Three lower bounds compared for a three-term power-law potential in three dimensions

(a) A particle in three dimensions has H = −∇² + V with V = r²/10 + 2r − 6/r (ħ²/2m = 1). E₀ is its lowest energy with angular momentum ℓ = 1. Bound E₀ by a solvable potential, by a factorization and by Temple's inequality.
(b) As in (a), with ℓ = 2.

Bounds are rounded outwards (lower ones down, upper ones up). Gaps, percentages and ratios of misses come from the rounded numbers as printed.

(a) Writing ψ = rYf(r), with Y a spherical harmonic, makes f a radial function in 5 dimensions, with ∇²f = f″ + 4f′/r and weight r⁴.

The Coulomb potential V₀ = −8/r has levels eₙ = −16/(n + 2)². Since
  r(V − V₀ − 61/15) = r³/10 + 2r² − 61r/15 + 2 = (r − 1)²(r/10 + 43/24) + (49/120)(r − 5/7)² ≥ 0
min–max gives E₀ ≥ −4 + 61/15 = 1/15.

For real W(r), integrating ‖f′ + Wf‖² by parts gives H = A†A + U, with A = d/dr + W and U = V + div W − W², where div W = W′ + 4W/r (it is enough to treat f that vanish near r = 0). As A†A ≥ 0, E₀ ≥ inf U, and a number lies under U if the difference can be written with no negative term. With W = br + a, U = (1/10 − b²)r² + (2 − 2ab)r + 5b − a² + (4a − 6)/r, and inf U is largest near a = 1.72 and b = 0.316. For W = 3r/10 + 17/10,
  div W = 3/2 + 34/(5r) and W² = 9r²/100 + 51r/50 + 289/100
  U = r²/100 + 49r/50 − 139/100 + 4/(5r)
  r(U − 3/8) = r³/100 + 49r²/50 − 353r/200 + 4/5 = (1/100)r(r − 1)² + (r − 71/80)² + 79/6400 ≥ 0
so E₀ ≥ 3/8 = 0.375.

Let E₁ be the next level in this sector. The Coulomb potential V₀ = −12/r has levels eₙ = −36/(n + 2)². Since
  r(V − V₀ − 43/6) = r³/10 + 2r² − 43r/6 + 6 = (r − 5/3)²(r/10 + 47/24) + (3/8)(r − 11/9)² ≥ 0
min–max gives E₁ ≥ −4 + 43/6 = 19/6. If E₁ ≥ ρ, then (H − E₀)(H − ρ) ≥ 0, so a state of mean energy η < ρ and variance σ² gives Temple's bounds η − σ²/(ρ − η) ≤ E₀ ≤ η.

For f = φ = e^(−2r), (H + 4)f = (r²/10 + 2r + 2/r)φ. Averaging over the normalized φ², ⟨rⁿ⁺¹⟩/⟨rⁿ⟩ = (n + 5)/4, so ⟨1/r²⟩ = 4/3, ⟨1/r⟩ = 1, ⟨r⟩ = 5/4, ⟨r²⟩ = 15/8, ⟨r³⟩ = 105/32 and ⟨r⁴⟩ = 105/16. Then
  (f, (H + 4)f) = ⟨r²/10 + 2r + 2/r⟩ = 3/16 + 5/2 + 2 = 75/16
  ‖(H + 4)f‖² = ⟨r⁴/100 + 2r³/5 + 4r² + 2r/5 + 8 + 4/r²⟩ = 21/320 + 21/16 + 15/2 + 1/2 + 8 + 16/3 = 21803/960
so η = −4 + 75/16 = 11/16 and σ² = 21803/960 − (75/16)² = 2837/3840. Thus E₀ ≥ 11/16 − (2837/3840)/(19/6 − 11/16) = 927/2380 > 0.389.

So 0.389 ≤ E₀ ≤ 0.688, a gap of 6.7% of the kinetic energy (4.44). Numerically (uncertified) E₀ ≈ 0.5956. On the same scale the lower bounds 0.066, 0.375 and 0.389 miss it by 12%, 5.0% and 4.7%, and the upper by 2.1%.

(b) Writing ψ = r²Yf(r), with Y a spherical harmonic, makes f a radial function in 7 dimensions, with ∇²f = f″ + 6f′/r and weight r⁶.

The Coulomb potential V₀ = −12/r has levels eₙ = −36/(n + 3)². Since
  r(V − V₀ − 36/5) = r³/10 + 2r² − 36r/5 + 6 = (r − 3/2)²(r/10 + 37/80) + (147/80)(r − 23/14)² ≥ 0
min–max gives E₀ ≥ −4 + 36/5 = 16/5.

For real W(r), integrating ‖f′ + Wf‖² by parts gives H = A†A + U, with A = d/dr + W and U = V + div W − W², where div W = W′ + 6W/r (it is enough to treat f that vanish near r = 0). With W = br + a, U = (1/10 − b²)r² + (2 − 2ab)r + 7b − a² + (6a − 6)/r, and inf U is largest near a = 1.44 and b = 0.316. For W = 3r/10 + 3/2,
  div W = 21/10 + 9/r and W² = 9r²/100 + 9r/10 + 9/4
  U = r²/100 + 11r/10 − 3/20 + 3/r
  r(U − 7/2) = r³/100 + 11r²/10 − 73r/20 + 3 = (r − 5/3)²(r/100 + 599/600) + (27/200)(r − 35/27)² ≥ 0
so E₀ ≥ 7/2 = 3.5.

The Coulomb potential V₀ = −18/r has levels eₙ = −81/(n + 3)². Since
  r(V − V₀ − 258/25) = r³/10 + 2r² − 258r/25 + 12 = (r − 2)²(r/10 + 11/25) + (49/25)(r − 16/7)² ≥ 0
min–max gives E₁ ≥ −81/16 + 258/25 = 2103/400 > 21/4.

For f = φ = e^(−2r), (H + 4)f = (r²/10 + 2r + 6/r)φ. Averaging over the normalized φ², ⟨rⁿ⁺¹⟩/⟨rⁿ⟩ = (n + 7)/4, so ⟨1/r²⟩ = 8/15, ⟨1/r⟩ = 2/3, ⟨r⟩ = 7/4, ⟨r²⟩ = 7/2, ⟨r³⟩ = 63/8 and ⟨r⁴⟩ = 315/16. Then
  (f, (H + 4)f) = ⟨r²/10 + 2r + 6/r⟩ = 7/20 + 7/2 + 4 = 157/20
  ‖(H + 4)f‖² = ⟨r⁴/100 + 2r³/5 + 4r² + 6r/5 + 24 + 36/r²⟩ = 63/320 + 63/20 + 14 + 21/10 + 24 + 96/5 = 20047/320
so η = −4 + 157/20 = 77/20 and σ² = 20047/320 − (157/20)² = 1639/1600. Thus E₀ ≥ 77/20 − (1639/1600)/(21/4 − 77/20) = 1397/448 > 3.11.

So 3.50 ≤ E₀ ≤ 3.85, a gap of 8.8% of the kinetic energy (3.99). Numerically (uncertified) E₀ ≈ 3.738. On the same scale the lower bounds 3.20, 3.50 and 3.11 miss it by 13%, 6.0% and 16%, and the upper by 2.8%. Here the factorization comes 0.538/0.238 ≈ 2.3 times closer than the solvable potential.